Casimir bounds for spins 2 on a polyhedron of 14 triangles and 2 quadrilaterals

All 11 sites have spin s = 2. H = Σ J Sᵢ·Sⱼ over 25 bonds:
J = 1 on the path 1–2–…–11, 1–5, 1–9, 1–11, 2–5, 2–9, 3–8, 3–9, 4–6, 4–8, 5–7, 5–11, 6–8, 7–10, 8–10, 9–11
Bound E₀, the lowest of its 4.9×10⁷ energies, by splitting H into solvable pieces.

Bounds, including those in the coupled state's steps, are rounded outwards (lower ones down, upper ones up). Gaps, the slack and its shares come from the printed numbers.

If H is a sum of pieces, E₀ is at least the sum of their lowest eigenvalues. S(A) sums the spins on the sites A, so S(A)² = Σ s(s+1) + 2Σ Sᵢ·Sⱼ. Two such spins of sizes a and b, coupled to c (written a ⊗ b → c), have S(A)·S(B) = [c(c+1) − a(a+1) − b(b+1)]/2. Images are under the 4 symmetries generated by (1 6)(2 4)(7 11)(8 9) and (1 6)(2 7)(3 10)(4 11)(8 9).

Minimizing each bond, E₀ ≥ −25×2×(2 + 1) = −150. That would need S₅·S(1,2,4,6,7,11) = −6×6 = −36, below its minimum −26.

A star is a site with some of its neighbours. A linear program shares the couplings among stars:
  0.5 S₅·S(1,2,4,6,7,11) ≥ −0.5×2×(12 + 1) = −13
  0.5 S₈·S(3,4,6,7,9,10) ≥ −0.5×2×(12 + 1) = −13; likewise S₉·S(1,2,3,8,10,11)
  0.5 S₁·S(2,5,9,11) ≥ −0.5×2×(8 + 1) = −9; likewise S₆·S(4,5,7,8)
  0.5 S₂·S(1,3,5,9) ≥ −0.5×2×(8 + 1) = −9; likewise S₄·S(3,5,6,8), S₇·S(5,6,8,10) and S₁₁·S(1,5,9,10)
  0.5 S₃·S(2,4,8,9) ≥ −0.5×2×(8 + 1) = −9; likewise S₁₀·S(7,8,9,11)
Pairs in several pieces get their full J: 2×0.5 = 1 on 1–2, 1–5, 1–9, 2–3, 2–5, 2–9, 3–8, 8–9 (and pairs equivalent by symmetry). So E₀ ≥ −13 − 2×13 − 2×9 − 4×9 − 2×9 = −111. No weights do better: ⟨Sᵢ·Sⱼ⟩ = −4.75 on 1–2; −4.5 on 1–5; −4 on 1–9, 2–9, 3–8; −5 on 2–3; −4.25 on 2–5; −6 on 8–9 (and images) obeys all such inequalities at this energy. But it makes S(3,8,9)² = 18 + 2×(−2×4 − 6) = −10, below its minimum 0.

Adding triangles:
  0.5 S₅·S(2,4,7,11) ≥ −0.5×2×(8 + 1) = −9
  0.25 S(1,2,5)² ≥ 0; likewise S(1,5,11)², S(4,5,6)² and S(5,6,7)²
  0.25 S(1,2,9)² ≥ 0; likewise S(1,9,11)², S(4,6,8)² and S(6,7,8)²
  0.25 S(2,3,9)² ≥ 0; likewise S(3,4,8)², S(7,8,10)² and S(9,10,11)²
  0.5 S₃·S(2,4) ≥ −0.5×2×(4 + 1) = −5; likewise S₁₀·S(7,11)
  0.25 S(3,8,9)² ≥ 0; likewise S(8,9,10)²
Pairs in several pieces get their full J: 2×0.5 = 1 on 1–2, 1–5, 1–9, 2–3, 2–5, 2–9, 3–8, 8–9 (and pairs equivalent by symmetry). Subtract the squares' s(s+1) terms, 10.5×6 = 63. So E₀ ≥ −9 − 2×5 − 63 = −82. Bicliques such as S(2,11)·S(1,5,9) gain nothing.

Any state's mean energy bounds E₀ from above. A collinear state with 3, 5, 6, 9, 10 down frustrates 1–2, 1–11, 3–9, 4–8, 5–6, 7–8, 9–10 and gives −18×4 + 7×4 = −44. In a coupled state Sᵢ acts as gᵢS(A) (projection theorem), with g = 1 at first. Joining A to B adds the energy K times the product S(A)·S(B), where K = Σ J gᵢgⱼ over the bonds between them:
  Align S(2,8,11) to 6: g = 1/3.
  Align S(3,5,6) to 6: g = 1/3, inner bonds 1×4 = 4.
  S(3,5,6) with S₄, 6 ⊗ 2 → 4: product (20 − 42 − 6)/2 = −14, K = 3×1×(1/3) = 1, energy −14; g scales by (42 − 14)/20 = 7/5 and −2/5.
  S(3,4,5,6) with S₁₀, 4 ⊗ 2 → 6: product (42 − 20 − 6)/2 = 8, K = 0, energy 0; g scales by (20 + 8)/42 = 2/3 and 1/3.
  S(3,4,5,6,10) with S₇, 6 ⊗ 2 → 4: product (20 − 42 − 6)/2 = −14, K = 2×1×(14/45) + 1×(1/3) = 43/45, energy −602/45; g scales by (42 − 14)/20 = 7/5 and −2/5.
  S₁ with S(3…7,10), 2 ⊗ 4 → 6: product (42 − 6 − 20)/2 = 8, K = 1×(98/225) = 98/225, energy 784/225; g scales by (6 + 8)/42 = 1/3 and 2/3.
  S(1,3…7,10) with S₉, 6 ⊗ 2 → 6: product (42 − 42 − 6)/2 = −3, K = 1×(1/3) + 1×(196/675) + 1×(14/45) = 631/675, energy −631/225; g scales by (42 − 3)/42 = 13/14 and 1/14.
  S(1,3…7,9,10) with S(2,8,11), 6 ⊗ 6 → 0: product (0 − 42 − 42)/2 = −42, K = 2×1×(13/42)×(1/3) + 5×1×(182/675)×(1/3) + 1×(−52/225)×(1/3) + 1×(−26/105)×(1/3) + 3×1×(1/14)×(1/3) + 2×1×(13/45)×(1/3) > 0.760176, energy < −31.9273.
So E₀ ≤ 4 − 14 − 602/45 + 784/225 − 631/225 − 31.9273 < −54.625, with S = 0.

method | certified E₀ | relative gap to −58.972
25 bonds | ≥ −150.000 | 154%
+ 259 stars | ≥ −111.000 | 88%
+ 14 triangles | ≥ −82.000 | 39%
+ 25 bicliques | ≥ −82.000 | 39%
+ mixtures of S(A)², S(B)², S(A)·S(B) on pairs, ≤ 6 connected sites, stars or bicliques (0.2 s) | ≥ −63.523 | 7.7%
SDP, ⟨O†O⟩ ≥ 0 for O linear in the spins (20 moments, <0.1 s) | ≥ −73.487 | 25%
SDP, O quadratic (456 moments, 0.3 s) | ≥ −59.915 | 1.6%
collinear | ≤ −44.000 | 25%
coupled | ≤ −54.625 | 7.4%
matrix-product state (80 multiplets kept, S = 0, 3 s) | ≤ −58.972 | 0

Uncertified ⟨Sᵢ·Sⱼ⟩, averaged over images, in the matrix-product state (coupled state in brackets): −3.77 (−4.42) on 1–2, 2.85 (3.74) on 1–5, −3.71 (−2.39) on 1–9, −4.49 (−4.29) on 2–3, −4.22 (−4.14) on 2–5, 0.76 (1.18) on 2–9, −1.89 (−2.41) on 3–8, −2.85 (−1.00) on 8–9. The last split's slack, −58.972 + 82 = 23.028, divides among its pieces by how far their means in that state (from unrounded correlations) exceed their minima:
piece | mean | minimum | share with images
0.25 S(1,2,5)² | 1.93 | 0 | 34%
0.25 S(2,3,9)² | 1.7 | 0 | 30%
0.25 S(1,2,9)² | 1.14 | 0 | 20%
0.25 S(3,8,9)² | 1.2 | 0 | 10%
0.5 S₃·S(2,4) | −4.49 | −5 | 4%
0.5 S₅·S(2,4,7,11) | −8.44 | −9 | 2%